Ground-state bootstrap of a Kerr oscillator and one linear mode with one-photon driving

Bosonic modes a and b have, with no cut-off on the number of quanta,
  H = a†²a² − 3a†a + 3(a† + a) + 4b†b − 2(b† + b) + 0.5(a†b† + ab).
Bound its lowest eigenvalue E₀ on both sides.

Bounds, including derived ones, are rounded outwards (lower ones down, upper ones up). Widths and growth factors come from the printed numbers, and keep two significant digits.

Means are taken in a ground state, averaged over complex conjugation, so they are real. The equations of motion are
  [a, H] = 2a†a² − 3a + 0.5b† + 3
  [b, H] = 0.5a† + 4b − 2
Stationarity, ⟨[O, H]⟩ = 0, gives
  O = a: 2⟨a†a²⟩ − 3⟨a⟩ + 0.5⟨b⟩ + 3 = 0
  O = b: 0.5⟨a⟩ + 4⟨b⟩ − 2 = 0
  O = a²: 4⟨a†a³⟩ − 4⟨a²⟩ + ⟨b†a⟩ + 6⟨a⟩ = 0
  O = a†b: −2⟨a†b†a²⟩ + 0.5⟨a²⟩ + 7⟨b†a⟩ − 0.5⟨b²⟩ − 2⟨a⟩ − 3⟨b⟩ = 0
  O = ab: 2⟨a†a²b⟩ + 0.5⟨a†a⟩ + ⟨ab⟩ + 0.5⟨b†b⟩ − 2⟨a⟩ + 3⟨b⟩ + 0.5 = 0
No operator lowers the ground energy, so ⟨O†[H, O]⟩ ≥ 0:
  O = a: −2⟨a†²a²⟩ + 3⟨a†a⟩ − 0.5⟨ab⟩ − 3⟨a⟩ ≥ 0
  O = a†: 2⟨a†²a²⟩ + ⟨a†a⟩ + 0.5⟨ab⟩ + 3⟨a⟩ − 3 ≥ 0
  O = b: −0.5⟨ab⟩ − 4⟨b†b⟩ + 2⟨b⟩ ≥ 0
  O = b†: 0.5⟨ab⟩ + 4⟨b†b⟩ − 2⟨b⟩ + 4 ≥ 0
  O = a†a: −0.5⟨ab⟩ − 3⟨a⟩ ≥ 0
  O = a†b: 2⟨a†²b†a²b⟩ − 0.5⟨a†a²b⟩ − 3⟨a†b†ab⟩ + 0.5⟨b†ab²⟩ + 2⟨a†ab⟩ + 3⟨b†ab⟩ − ⟨ab⟩ − 7⟨b†b⟩ + 2⟨b⟩ ≥ 0

For a short certificate, H equals −14 + v†Gv, where the positive pivots of G's Gaussian elimination show that it is a sum of squares:
  v = (b, a†a, b†, a, a†, 1), G = [3.97685, 0.1301, 0, 0.0564, 0.3741, −2.467; 0.1301, 1, −0.1301, −0.6052, 0.6052, −2.854; 0, −0.1301, 0.02315, 0.1259, −0.0564, 0.467; 0.0564, −0.6052, 0.1259, 1.1553, 0, 3.457; 0.3741, 0.6052, −0.0564, 0, 0.5527, −1.0622; −2.467, −2.854, 0.467, 3.457, −1.0622, 13.42415], pivots ≈ 4.0, 1.0, 0.0062, 0.43, 0.0027, 0.028
So E₀ ≥ −14.

By themselves, squares O†O with O above weight 2 add nothing, since their leading terms can't cancel. They count in the rows that impose both ⟨O†O⟩ ≥ 0 and ⟨O†[H, O]⟩ ≥ 0. The weights are 1 for a and 2 for b. The table has the least and greatest ⟨H⟩ that the constraints allow, for all O up to a weight, from exactly checked semidefinite duals. The width between them is relative to 1.18, the best upper bound's gain over the best coherent state, whose energy is about −12.687.

constraints | free moments | lower | upper | width | seconds
squares only | 16 | −13.8769 | none | — | 0.01
both, weight 2 | 14 | −13.8769 | −13.184 | 0.59 | 0.03
both, weight 3 | 33 | −13.870228 | −13.86971 | 4.4×10⁻⁴ | 0.08
both, weight 4 | 60 | −13.87020349 | −13.87020322 | 2.3×10⁻⁷ | 0.5

A trial state with 30 oscillator states a mode gives E₀ ≤ −13.87020345. With constraints left out at weight 3, each bound's distance from the opposite end of the best interval, [−13.87020349, −13.87020345], grows by the factor in brackets:

restriction | lower | upper
O above weight 2 only annihilates | −13.8760 (×240) | −13.815 (×110)
O above weight 2 has at most one creation operator | −13.87096 (×31) | −13.857 (×27)
no O above weight 2 mixes modes | −13.87082 (×25) | −13.8628 (×15)
⟨O†[H, O]⟩ ≥ 0 only to weight 2, stationarity kept | −13.8715 (×53) | −13.851 (×39)
⟨O†O⟩ only to weight 2 | −13.8735 (×130) | −13.828 (×86)

With ⟨H⟩ at most the trial state's energy, the constraints bound other means, beside uncertified values.

mean of | certified at weight 3 | an optimum with squares only
a†a | [2.84819, 2.84826] | 2.85
b†b | [0.49541, 0.49543] | 0.50
a†²a² | [6.35455, 6.35491] | 6.35
a† + a | [−3.22031, −3.22023] | −3.22
a†² + a² | [4.24343, 4.24354] | 4.23
a†b + b†a | [−2.20353, −2.20347] | −2.21
a†b† + ab | [−2.39219, −2.39214] | −2.41
a†b†ab | [1.50008, 1.50013] | not fixed

The best coherent state, rounded to a = −1.6 and b = 0.7, gives E₀ ≤ −12.686. The ratio ⟨a†²a²⟩/⟨a†a⟩² is in [0.7832, 0.7834], so the number distribution is narrower than Poisson's. The variance of a + a† is in [0.5694, 0.5702], below the vacuum's 1. The covariance of a†a and b†b is positive, in [0.08896, 0.08911].